Bottom of the lowest band, from local energies, in a hexagonal lattice with space group P6₃/mcm

A particle in the infinite continuum has H = −∇² + V, where

V = −1.5 C₁ − 2.5 C₂
C₁ = cos x + cos y + cos(x − y)
C₂ = [sin(2x − y) − sin(x − 2y) − sin(x + y)] sin z

The coordinates are the phases bᵢ·r of the cell's reciprocal basis, so ∇² = ∂x² + ∂x∂y + ∂y² + 0.5∂z², with energies in units of ħ²b₁²/2m. Reciprocal vectors G = (h, j, l) have integer entries, and |G|² = h² + hj + j² + 0.5l². Bound the least energy E₀, which is measured from V's mean.

Bounds are rounded outwards (lower ones down, upper ones up). Percentages come from the printed numbers.

Term by term V ≥ −(1.5×3 + 2.5×3) = −12, and subdividing the cell proves V ≥ v = −6.81. To improve on E₀ ≥ −6.81, write H = (∇ + ∇S)†·(∇ + ∇S) + ε, with S real and periodic. Here ε = V + ∇²S − |∇S|² is the local energy of exp(−S). The first term is nonnegative and annihilates exp(−S), so min ε ≤ E₀ ≤ max ε (Barta).

Build S from C₁ and C₂. Each symmetrized wave C below has −∇²C = tC, so its coefficient in ∇Cᵢ·∇Cⱼ is that in CᵢCⱼ times (tᵢ + tⱼ − t)/2.

wave | t | size at most
C₁ | 1 | 3
C₂ | 3.5 | 3
C₃ = cos 2z | 2 | 1
C₄ = cos(2x − y) + cos(x − 2y) + cos(x + y) | 3 | 3
C₅ = cos 2x + cos 2y + cos(2x − 2y) | 4 | 3
C₆ = [cos(2x − y) + cos(x − 2y) + cos(x + y)] cos 2z | 5 | 3
C₇ = [sin(3x − 2y) + sin(3x − y) − sin(2x − 3y) − sin(2x + y) − sin(x − 3y) − sin(x + 2y)] sin z | 7.5 | 6
C₈ = cos 3x + cos 3y + cos(3x − 3y) | 9 | 3
C₉ = [cos 3x + cos 3y + cos(3x − 3y)] cos 2z | 11 | 3
C₁₀ = cos(4x − 2y) + cos(2x − 4y) + cos(2x + 2y) | 12 | 3
C₁₁ = [cos(4x − 2y) + cos(2x − 4y) + cos(2x + 2y)] cos 2z | 14 | 3

C₁² = 3/2 + C₁ + C₄ + (1/2) C₅, so |∇C₁|² = 3/2 + (1/2) C₁ − (1/2) C₄ − (1/2) C₅
C₁C₂ = (1/2) C₇, so ∇C₁·∇C₂ = −(3/4) C₇
C₂² = 3/4 − (3/4) C₃ − (1/2) C₄ + (1/2) C₆ + (1/2) C₈ − (1/2) C₉ − (1/4) C₁₀ + (1/4) C₁₁, so |∇C₂|² = 21/8 − (15/8) C₃ − C₄ + (1/2) C₆ − (1/2) C₈ + C₉ + (5/8) C₁₀ − (7/8) C₁₁

For S = s₁C₁ + s₂C₂, ε has mean −1.5 s₁² − 2.625 s₂², and its terms include C₁ times −1.5 − s₁ − 0.5 s₁² and C₂ times −2.5 − 3.5 s₂.

The coefficients −1.5 and −5/7 would make ∇²S cancel V. Tuned for a term-by-term estimate, S = −0.039 C₁ − 0.28 C₂ gives
ε = −0.2080815 − 1.4617605 C₁ − 1.52 C₂ + 0.147 C₃ + 0.0791605 C₄ + 0.0007605 C₅ − 0.0392 C₆ + 0.01638 C₇ + 0.0392 C₈ − 0.0784 C₉ − 0.049 C₁₀ + 0.0686 C₁₁.
The waves add up to at most 10.254 in size, so E₀ ≥ −10.47, which is no better than v.

Tuned for the true minimum, S = −0.37 C₁ − 0.38 C₂ gives
ε = −0.5844 − 1.19845 C₁ − 1.17 C₂ + 0.27075 C₃ + 0.21285 C₄ + 0.06845 C₅ − 0.0722 C₆ + 0.2109 C₇ + 0.0722 C₈ − 0.1444 C₉ − 0.09025 C₁₀ + 0.12635 C₁₁.
At (0, π/2, 3π/2), ε ≈ −3.47, and subdivision proves −3.62 ≤ ε ≤ 3.3 everywhere.

Since min ε is concave in S, it can be maximized numerically, and then proved by subdivision. The listed waves join S in order of their terms' sizes in the last ε above. The shortfall is measured from the upper end of −2.8243 ≤ E₀ ≤ −2.8242, which Ritz's method and a Schur complement give in 688 fully symmetric functions (the ground state is positive, so it has that symmetry).

waves in S | rounded coefficients of C₁, C₂ | E₀ ≥ | relative shortfall | time
C₁ and C₂ | −0.37, −0.38 | −3.62 | 28% | 0.2 s
+ C₄, C₇ | −0.43, −0.37 | −3.51 | 24% | 2.3 s
+ C₃, C₉, C₁₁ | −0.60, −0.48 | −3.12 | 10% | 0.7 s
+ C₅, C₆, C₈, C₁₀ | −0.62, −0.49 | −2.94 | 4.1% | 0.7 s
+ 11 more from the previous row's ε | −0.72, −0.53 | −2.895 | 2.5% | 1.3 s

Second-order perturbation theory gives −1.5²×(3/2)/1 − 2.5²×(3/4)/3.5 ≈ −4.714, which is provably too low, by about 67% of |E₀|.

Scale V by λ, and compare the first row's bound and relative shortfall with those of the Schur complement on the 6 functions of least t, which lowers λV among the rest to a floor proved afresh for each λ. Barta's bounds use the unrounded coefficients.

λ | E₀ at most | floor of λV | rounded coefficients in S | Barta | Schur
0.25 | −0.3157 | −1.71 | −0.22, −0.14 | −0.531 (68%) | −0.3188 (0.98%)
1 | −2.8242 | −6.81 | −0.37, −0.38 | −3.62 (28%) | −3.85 (36%)
4 | −16.9 | −27.3 | −0.69, −0.89 | −19.7 (17%) | −26.5 (57%)
16 | −87.3 | −109 | −1.3, −1.9 | −92.5 (6.0%) | −122.9 (41%)

Barta's bound is the higher only at λ = 1, 4 and 16.